⁵¹Mn in the s1/2–d3/2–f7/2 shell model with a surface delta force

⁵¹Mn is modelled as eleven protons and twelve neutrons outside an inert ²⁸Si core, in the finite basis of the orbits 1s1/2, 0d3/2 and 0f7/2 at ε = 0, 1.3 and 3.6 MeV. They interact only through the surface delta force −4πA δ(Ω₁₂), with all radial integrals set to 1 and A = 0.5 MeV. Bound the ground-state energy E, the lowest of 3,308 levels.

Bounds are rounded outwards (lower ones down, upper ones up). Gaps come from the printed numbers, and each set of other percentages is rounded to sum to 100%, counting any unlisted rest.

Some diagonal elements of the interaction V, in MeV:
d3/2–d3/2, J = 0…3: −1.00, −0.60, −0.20, −0.60
d3/2–f7/2, J = 2…5: −1.71, −0.57, −0.38, −0.73 (T = 0) and 0, −0.19, 0, −0.61 (T = 1)
f7/2–f7/2, J = 0…7: −2.00, −1.05, −0.48, −0.49, −0.23, −0.47, −0.12, −0.82
Between J = 0 pairs in s1/2, d3/2, f7/2, V ≈ [−0.50, −0.71, −1.00; −0.71, −1.00, −1.41; −1.00, −1.41, −2.00].

Average over all determinants of protons (s1/2)² (d3/2)⁴ (f7/2)⁵, neutrons (s1/2)² (d3/2)⁴ (f7/2)⁶. Pair counts times means of the unrounded V, isospin 0 then 1, are 3·(−0.5000) + 3·(−0.5000) for s1/2–s1/2, 8·(−0.7500) + 24·(−0.2500) for s1/2–d3/2, 11·(−0.7500) + 33·(−0.2500) for s1/2–f7/2, 10·(−0.6000) + 18·(−0.3333) for d3/2–d3/2, 22·(−0.7500) + 66·(−0.2500) for d3/2–f7/2 and 16.875·(−0.6667) + 38.125·(−0.2857) for f7/2–f7/2. With Σε = 50, this centroid gives E ≤ −48.64.

H is the sum over 253 pairs of V + (ε₁ + ε₂)/22, whose lowest eigenvalues, with their (J, T), are at least −3.285 (0⁺, 1), −2.092 (1⁺, 0), −1.492 (2⁻, 0), −1.155 (4⁻, 0) and −0.902 (2⁺, 1). So E ≥ 253·(−3.285) ≥ −831.11. By Sasaki's bound one pair state holds at most (23 − 1)/2 = 11 pairs, so filling the multiplets gives E ≥ 33·(−3.285) + 33·(−2.092) + 55·(−1.492) + 99·(−1.155) + 33·(−0.902) ≥ −403.62.

Minimizing ⟨H⟩ over two-body density matrices that obey necessary conditions gives a lower bound. Coupled to good angular momentum, the matrix has 47 entries, with ⟨T²⟩ ≥ 3/4. D, Q and G require ⟨O†O⟩ ≥ 0 for O = aa, a†a† and a†a, and T1 and T2 require ⟨O†O + OO†⟩ ≥ 0 for a†a†a† and a†a†a, in blocks labelled by the rank, parity and isospin of O. Where a row's optimum clearly violates a block not yet imposed, one is named.
conditions | blocks, largest size | E ≥ | gap | violated eigenvalue | time
D | 18, 4 | −830.86 | 16333% | G(1⁺, 0): −20 | 20 ms
DQ | 36, 4 | −74.90 | 452% | G(1⁺, 0): −0.69 | 30 ms
DG | 42, 5 | −59.72 | 133% | Q(3⁻, 0): −0.32 | 40 ms
DQG | 60, 5 | −56.35 | 62% | T2(9/2⁻, 1/2): −0.064 | 50 ms
+T1 | 93, 13 | −56.35 | 62% | T2(9/2⁻, 1/2): −0.064 | 0.1 s
+T2 | 132, 38 | −55.20 | 38% | – | 0.4 s
From above, Hartree–Fock (0.2 s) gives −50.79 and diagonalization in the better parity sector (1,639 states, 0.4 s) gives −53.40. So −55.20 ≤ E ≤ −53.40 MeV, with the lower bound from the +T2 row, whose own certificate isn't printed. Gaps to that upper bound are shares of 4.76 MeV, the trial state's gain below the centroid.

In the trial state, the DQG certificate's squares make up its gap of 2.95 MeV (G 79%, Q 21%). Of its 24 G blocks, these matter most. Listed, from unrounded values, are the lowest eigenvalue at the DQ optimum, the MeV lost if the block is dropped, its squares' value in the trial state, and the main transitions in its leading square.
block | eigenvalue | loss | value | transitions
(1⁺, 0) | −0.69 | 1.5 | 0.39 | 98% d3/2→d3/2
(3⁺, 0) | −0.69 | 0.75 | 0.41 | 97% f7/2→f7/2
(5⁺, 0) | −0.69 | 0.50 | 0.35 | 100% f7/2→f7/2
(3⁻, 0) | −0.49 | 0.32 | 0.20 | 65% f7/2→s1/2, 15% f7/2→d3/2, 14% s1/2→f7/2
(1⁺, 1) | −0.08 | 0.19 | 0.70 | 48% f7/2→f7/2, 20% d3/2→d3/2, 14% d3/2→s1/2
(5⁻, 0) | −0.49 | 0.13 | 0.12 | 74% f7/2→d3/2, 26% d3/2→f7/2
(7⁺, 0) | −0.69 | 0.023 | 0.10 | 100% f7/2→f7/2
(2⁻, 0) | −0.49 | 0.014 | 0.04 | 80% f7/2→d3/2, 20% d3/2→f7/2

The orbits' occupations (uncertified), and the number of pairs in the fullest J = 0 isotriplet, with I the total spin:
optimum | s1/2 | d3/2 | f7/2 | pairs | ⟨I²⟩
DQ | 3.64 | 7.03 | 12.33 | 11.82 | −185.2
DQG | 3.83 | 7.40 | 11.78 | 4.16 | 0.1
+T1 | 3.83 | 7.40 | 11.78 | 4.16 | 0.1
+T2 | 3.86 | 7.50 | 11.63 | 3.92 | 0.9
Hartree–Fock | 4.00 | 8.00 | 11.00 | 3.00 | 22.2
diagonalization | 3.91 | 7.69 | 11.39 | 3.48 | 15.8

With ⟨H⟩ ≤ −53.4 added, the last rung proves that the lowest state has, on average, 3.08 to 4.00 nucleons in s1/2, 6.22 to 8.00 in d3/2 and 11.00 to 13.02 in f7/2.